35 electrons in a two-dimensional parabolic dot

N = 35 electrons have H = Σ½(pᵢ² + rᵢ²) + ΣV(rᵢⱼ) on ℝ², in oscillator units, with V = 1/r for each of 595 pair distances r. The ratio of the oscillator length to the effective Bohr radius is thus 1. E is the ground-state energy.

Bounds are rounded outwards (lower ones down, upper ones up), and the constants in the tangent and Onsager bounds in the safe direction. Gaps come from the printed numbers.

Filling shells gives 2 × 1 + 4 × 2 + 6 × 3 + 8 × 4 + 10 × 5 + 5 × 6 = 140 for V = 0, of which 139 is internal. Keeping fractions x of the internal kinetic energy and y of the trap leaves 139√(xy).

Tangent: convexity in r² gives 1/r ≥ 3/(2 × 3.75) − r²/(2 × 3.75³). Over 595 pairs that uses 35 × 1/3.75³ ≤ 0.66371 of the trap, so E ≥ 1 + 139√0.33629 + 892.5/3.75, at least 319.60.

Pairs: give them 0.1 of the kinetic energy and 0.7 of the trap, as 0.2p²/35 + 0.7r²/70 + 1/r each. Its levels are certified to be at least 0.4202 if even and 0.4206 if odd, and the Young diagram [2¹⁷,1] allows the most even pairs, (595 − 272)/2 = 161.5. So E ≥ 1 + 139√(0.9 × 0.3) + 161.5 × 0.4202 + 433.5 × 0.4206 ≥ 323.41. Giving them everything, as Hall and Post do, yields 305.50.

Onsager: centre a countercharge 35 on the centre of mass, ρ = 0, with surface density ∝ √(4.85² − ρ²). In the plane its potential is at least 26.25π(1 − ρ²/47.045)/4.85, and its self-energy is 367.5π/4.85. Spreading each electron on a sphere of radius 4.85/√105 costs at most √105/4.85. As field energy is positive, ΣV + 0.722860 × ½Σρᵢ² ≥ 1 × (357.0727 − 73.9471) up to rounding, so E ≥ 1 + 139√0.277140 + 283.1256, at least 357.30.

From above, average the C(12, 5) determinants of least quanta at internal frequency Ω. By relative quanta q, with 1/r in units of √(πΩ/2):
q | pairs | ⟨1/r⟩ | product
0 | 2485/64 | 1 | 38.828
1 | 427035/2816 | 1/2 | 75.823
2 | 149415/2816 | 1/2 | 26.530
3 | 101535/704 | 3/8 | 54.085
4 | 14175/352 | 3/8 | 15.101
5 | 129465/1408 | 5/16 | 28.734
6 | 30135/1408 | 5/16 | 6.688
7 | 27615/704 | 35/128 | 10.726
8 | 4725/704 | 35/128 | 1.835
9 | 20475/2816 | 63/256 | 1.789
10 | 105/256 | 63/256 | 0.101
The sum is 260.240, so the energy is 1 + 69.5(Ω + 1/Ω) + 326.162√Ω, and Ω = 0.48 gives E ≤ 405.13.

Relative to the shift 405.13 − 140, the gaps are 32% for the tangent, 31% for pairs and 18% for Onsager, so 357.30 ≤ E ≤ 405.13.

For other N:
N | free | tangent point | tangent bound | radius | Onsager | Ω | upper
17 | 48 | 3.05 | 97.64 | 4 | 101.53 | 0.53 | 120.93
34 | 134 | 3.7 | 304.69 | 4.8 | 339.75 | 0.48 | 385.91
36 | 146 | 3.8 | 334.71 | 4.9 | 375.15 | 0.47 | 424.67
70 | 392 | 4.6 | 995.70 | 5.95 | 1176.89 | 0.43 | 1288.07